Proving the ground-state spin of a seven-site cluster with 12 bonds as a hopping varies

The seven sites have one orbital each, and the 12 bonds are 1–2–…–7, 1–5, 2–7, 3–6, 3–7, 4–6 and 4–7. The Hamiltonian is H = −t Σ hᵢⱼ + U Σ nᵢ↑nᵢ↓, where hᵢⱼ = Σσ (c†ᵢσ cⱼσ + h.c.) hops along a bond. Here t = 1 and U = 8, so energies are in units of t.

Let H(λ) be this Hamiltonian with the hopping on 2–3 multiplied by λ. E(S) is the finite model's lowest energy with nine electrons and total spin S. Which spin is lowest at each point of 1 ≤ λ ≤ 2?

Lower bounds are rounded down, intervals where the spin is proved are rounded inwards, and those that contain a crossing outwards. Percentages come from the printed intervals.

Values on a grid prove nothing in between, but each E is a minimum of functions linear in λ, and so is concave. It therefore lies above the chord through any two lower bounds, between their points, and below the straight line ⟨H(λ)⟩ of any one trial state, whose slope is that state's hopping energy on the scaled bonds per unit λ. The lower bounds below come from verified Cholesky factorizations (the numbers of multiplets are 490 for S = 1/2 and 224 for S = 3/2; 0.4 s in all), and the lines from the lowest state at each point, rounded upwards.

λ | E(1/2) ≥ | line above E(1/2) | E(3/2) ≥ | line above E(3/2) | other spins ≥
1 | 10.2238 | 10.8013 − 0.5774λ | 10.1714 | 10.6569 − 0.4853λ | 11.3542
1.4 | 9.9496 | 11.0661 − 0.7974λ | 9.9403 | 10.8925 − 0.68λ | 11.0997
1.5 | 9.8670 | 11.1481 − 0.854λ | 9.8695 | 10.9763 − 0.7377λ | 11.0312
1.7 | 9.6854 | 11.3157 − 0.9589λ | 9.7100 | 11.1659 − 0.8563λ | 10.8891
2 | 9.3779 | 11.5486 − 1.0853λ | 9.4285 | 11.4583 − 1.0148λ | 10.6647

The lines above E(3/2) from λ = 1 and 1.4 meet at λ ≈ 1.210, at a height of 10.0697. The nearest rival chord, under E(1/2), is at 10.0798 there and clears both ends too, so S = 3/2 on that whole interval. Between λ = 1.4 and 1.5, the chord under E(1/2) minus the line 10.8925 − 0.68λ above E(3/2) goes from 0.0091 to −0.0055, which gives S = 3/2 from 1.4 up to 1.462. Between λ = 1.5 and 1.4, the chord under E(3/2) minus the line 11.1481 − 0.854λ above E(1/2) goes from 0.0024 to −0.0122, which gives S = 1/2 from 1.5 down to 1.484. The points were chosen one at a time, each near the middle of a long stretch that was still open. Using every interval's chords and the lines from its two ends, they decide this much:

point added | proved | share of the range left open
1 and 2 | S = 3/2 on (1, 1.14); S = 1/2 on (1.86, 2) | 72%
1.5 | S = 3/2 on (1, 1.22); S = 1/2 on (1.5, 1.58) and (1.76, 2) | 46%
1.4 | S = 3/2 on (1, 1.46); S = 1/2 on (1.49, 1.58) and (1.76, 2) | 21%
1.7 | S = 3/2 on (1, 1.468); S = 1/2 on (1.484, 2) | 1.6%

The quartet and the doublet cross somewhere in 1.468 ≤ λ ≤ 1.484. At λ = 1.5 their lines' slopes are −0.7377 and −0.854, so raising λ favours the doublet.